Cutting an acyclic C₁₁H₁₃ radical into fragments: lower bounds in the Hubbard model

The molecule is C₁₁H₁₃, with the SMILES [CH2]C(=C)C(=C)C=C(C=C)C=C. Its 11 carbons, numbered in that order, have one π orbital each, and the 10 bonds are 1–2–3, 4–5, 6–7–8–9, 10–11, 2–4, 4–6 and 7–10. The Hamiltonian is H = −t Σ hᵢⱼ + U Σ nᵢ↑nᵢ↓, where hᵢⱼ = Σσ (c†ᵢσ cⱼσ + h.c.) hops along a bond. Here t = 1 and U = 12, so energies are in units of t.

We bound E₀, the lowest energy of this finite lattice model with 11 π electrons, using interacting pieces of at most six atoms.

Bounds are rounded outwards (lower ones down, upper ones up). Gaps and percentages come from the printed numbers.

From above, the best determinant found gives −1.652 and a Lanczos vector of spin 1/2 over 213,444 determinants gives E₀ ≤ −2.260, with a hopping energy of −4.41. For a lower bound, put xᵢ = nᵢ − 1 and qᵢ = xᵢ²/2. Since Σxᵢ = 0, the on-site terms equal 12Σqᵢ. If H is cut into pieces, E₀ is at least the sum of their lowest eigenvalues, each taken over all electron numbers N and spins S (Anderson's bound).

Start with the stars (an atom and its neighbours). A piece that lies inside a larger one is dropped. Each term is shared equally among those of the six pieces that contain it. Like pieces share a row.

piece | how many | N, S | energy ≥
−(h₁₂ + h₂₃) − (1/2)h₂₄ + 12(q₁ + q₃) + 6q₂ + 4q₄ | 1 | 4, 1 | −0.7090
−(1/2)(h₂₄ + h₄₆) − h₄₅ + 6q₂ + 4(q₄ + q₆) + 12q₅ | 1 | 4, 1 | −0.6274
−(1/2)(h₄₆ + h₆₇) + 4(q₄ + q₆) + 3q₇ | 1 | 3, 1/2 | −0.3773
−(1/2)(h₆₇ + h₇₈ + h₇,₁₀) + 4q₆ + 3q₇ + 6(q₈ + q₁₀) | 1 | 4, 1 | −0.4570
−(1/2)h₇₈ − h₈₉ + 3q₇ + 6q₈ + 12q₉ | 2 | 3, 1/2 | −0.5005

So E₀ ≥ −0.7090 − 0.6274 − 0.3773 − 0.4570 − 2×0.5005 = −3.1717. The pieces' ground states disagree: ⟨h₄₆⟩ is 0.45 in {2, 4, 5, 6} but 0.63 in {4, 6, 7} (the symmetry-averaged trial state has 0.34), and ⟨q₇⟩ is 0.011 in {7, 8, 9} but 0.048 in {6, 7, 8, 10} (the trial state has 0.023). Moving a little of a term to the piece where it contributes the higher energy raises the sum.

The next table tunes the shares, then adds a free-electron piece that spans the whole graph (its minimum is −Σ|one-electron levels|), and then lets overlapping pieces trade terms Sᵢ·Sⱼ, xᵢxⱼ and longer hops that cancel in the sum.

pieces | how many | atoms in each | equal | tuned | free piece | trades | gap/hopping energy | seconds
bonds | 10 | 2 | −5.900 | −5.588 | −5.588 | −5.588 | 75% | 1.1
stars | 6 | 3–4 | −3.172 | −2.453 | −2.453 | −2.426 | 3.8% | 2.9
connected triples | 12 | 3 | −3.694 | −2.984 | −2.984 | −2.935 | 15% | 5.0
connected sets of four | 15 | 4 | −3.515 | −2.447 | −2.447 | −2.390 | 2.9% | 13
bonds with all their neighbours | 5 | 5–6 | −3.054 | −2.353 | −2.353 | −2.327 | 1.5% | 13

For the bonds with all their neighbours, the three steps remove 88%, 0% and 3% of the equal shares' gap.

Here is a whole certificate on the bonds with all their neighbours, with the shares from the column “tuned” rounded. Copies are images under the symmetries of H. A piece's slack is its mean in the symmetry-averaged trial state less its bound.

piece | copies | N, S | energy ≥ | slack
−(h₁₂ + h₂₃) − 0.75h₂₄ − 0.5h₄₅ − 0.3h₄₆ + 12(q₁ + q₂ + q₃) + 6.1q₄ + 5.8q₅ − 0.05q₆ | 1 | 6, 0 | −0.801 | 0.018
−0.25(h₂₄ + h₆₇) − 0.5(h₄₅ + h₄₆) + 5.95q₄ + 6.2q₅ + 6q₆ + 0.1q₇ | 1 | 5, 1/2 | −0.344 | 0.019
−0.2h₄₆ − 0.35h₆₇ − 0.15(h₇₈ + h₇,₁₀) − 0.05q₄ + 5.15q₆ + 3.6q₇ + 0.2(q₈ + q₁₀) | 1 | 5, 1/2 | −0.193 | 0.030
−0.2h₆₇ − 0.7h₇₈ − 0.15h₇,₁₀ − h₈₉ + 0.45q₆ + 4.15q₇ + 11.8q₈ + 12q₉ | 2 | 5, 1/2 | −0.511 | 0.016

So E₀ ≥ −0.801 − 0.344 − 0.193 − 2×0.511 = −2.360. The slacks of all copies add up to 0.099, which is this certificate's gap up to rounding, and 32% of that lies in the piece on {6, 7, 8, 9, 10} and its image. The best entry in the table of all the cuts gives −2.327 ≤ E₀ ≤ −2.260.